The number of promoted electrons in furazan from energy bounds alone

Furazan, C₂H₂N₂O, is the planar ring O–N–CH–CH–N, numbered 1 to 5 in that order. The ring atoms lie on a circle in the yz plane, with z pointing from its centre to O1 and numbers increasing from +z towards +y, and outside bonds are radial. Its bonds, and their symmetric copies, are O1–N2 = 1.36, N2–C3 = 1.30, C3–C4 = 1.44 and C–H = 1.09 Å. Ĥ is the Coulomb Hamiltonian of 6 π electrons (30 more are frozen) in 5 orbitals: π₁² π₂² π₃² of Hartree–Fock (RHF) in cc-pVDZ, and the 2 virtual π combinations closest to the STO-3G space. Its rounded integrals define a finite-basis problem, not the continuum one. Energies are in mEh, with totals counted from E(RHF) = −260.562 Eh. The Fock levels are π₁ −695 (54% on O1), π₂ −452 (34% on O1), π₃ −431 (36% each on N2 and N5), π₄ 167 (30% each on N2 and N5) and π₅ 299 (36% each on C3 and C4). Percentages are uncertified weights of orbitals on atoms and, below, of vectors in excitations i → a of the RHF determinant (only the largest are listed).

ψ is the lowest of 28 ¹A₁ states (in C₂v), and A is the number of promoted electrons, the total occupation of the orbitals that RHF leaves empty. Operators are projected on these states. Enclose ⟨A⟩ in ψ from the concavity of the lowest energy of Ĥ + λA, using a sharp floor under the second level and these trial states, found anew at each λ in fixed orbitals: Ritz vectors in the Hartree–Fock determinant's Krylov spaces. Bounds are rounded outwards. Widths are taken from the printed bounds; other table entries, intermediate steps and diagnostics use unrounded values.

As exceptions, the worked example's bounds on ⟨A⟩, its δ, each λ* and ratios quoted in the text come from the printed numbers. The Ritz bound U is rounded up, and Temple's L down.

The RHF value is 0. A's spectrum lies between A₋ = 0 and A₊ = 4. With ψ as a trial state, the lowest ¹A₁ level of Ĥ + λA obeys E₀(λ) ≤ E₀(0) + λ⟨A⟩. So ⟨A⟩ is enclosed by a Ritz bound U ≥ E₀(0) and Temple's L = E − σ²/(β − E) ≤ E₀(±λ), where E and σ are a trial state's mean energy and spread. β is the second level (at λ = 0, 46% π₂ → π₄) rounded down, and is proved by an untimed Cholesky factorization after lifting the lowest state. λ is in mEh.

Krylov 4 (4 functions) has U = −61.594. At λ = 50, L = −54.7093 − 14.023²/(316 + 54.7093) ≈ −55.240, so ⟨A⟩ ≥ (−55.240 + 61.594)/50 ≈ 0.127. At λ = −50, L = −70.4614 − 20.256²/(182 + 70.4614) ≈ −72.087, so ⟨A⟩ ≤ (−61.594 + 72.087)/50 ≈ 0.210.
λ | E | σ | β | L | ⟨A⟩
−200 | −122.357 | 42.5 | −50 | −147.365 | ≤ 0.429
−100 | −82.272 | 25.2 | 109 | −85.587 | ≤ 0.240
−50 | −70.461 | 20.3 | 182 | −72.087 | ≤ 0.210
−20 | −64.860 | 18.0 | 224 | −65.981 | ≤ 0.220
−10 | −63.185 | 17.3 | 237 | −64.185 | ≤ 0.260
0 | −61.594 | 16.7 | 251 | −62.486 | –
10 | −60.081 | 16.1 | 264 | −60.882 | ≥ 0.071
20 | −58.642 | 15.5 | 277 | −59.361 | ≥ 0.111
50 | −54.709 | 14.0 | 316 | −55.240 | ≥ 0.127
100 | −49.214 | 12.0 | 379 | −49.549 | ≥ 0.120
200 | −40.998 | 9.02 | 498 | −41.149 | ≥ 0.102

Summed over excited states, the uncertified curvature −E₀″(0) is χ = 2×0.139²/456 (32% π₂ → π₄) + 2×0.349²/667 (32% π₃² → π₄²) + 2×0.276²/804 (37% π₂ π₃ → π₄ π₅) + 2×0.221²/1083 (42% π₁ π₃ → π₄ π₅) + … ≈ 0.000816. If the uncertainty δ = U − L(0) = 0.892 and χ stayed constant, ±λ would give a width of 2δ/λ + χλ, which is least, 0.076, at λ* = √(1.784/0.000816) ≈ 47. Of the actual 0.083, rounding aside, about 50% comes from curvature, 38% from the errors of L and the rest from the error of U. Upper bounds E cannot replace L: doing so at λ = ±2 would claim [0.1543, 0.1559], and miss the true 0.1578.

For each trial space, trying round λ in a range set by λ*, the excitation gap and A's spread, and with the width in units of 0.158, the distance from RHF's 0 to the uncertified true 0.158:
trial | dimension | ms each | δ | λ* | best λ tried | lower | upper | width
RHF | 1 | <0.1 | 200 | 700 | 1000, −100 | A₋ | A₊ | 25
Krylov 2 | 2 | 0.1 | 24 | 240 | 500, −100 | 0.05 | 0.78 | 4.6
Krylov 4 | 4 | 0.2 | 0.89 | 47 | ±50 | 0.127 | 0.210 | 0.53
Krylov 6 | 6 | 0.2 | 0.024 | 7.7 | ±10 | 0.151 | 0.165 | 0.089
Krylov 8 | 8 | 0.3 | 0.00071 | 1.3 | ±1 | 0.1566 | 0.1589 | 0.015

From Krylov 4 to Krylov 8, δ shrinks 1300-fold and the width 36-fold. Every other configuration has A ≥ 1, so the RHF determinant has a weight of at least 0.8411 in ψ. The largest changes of occupation from RHF are π₁ −0.016, π₂ −0.048, π₃ −0.094, π₄ +0.100 and π₅ +0.058 (uncertified).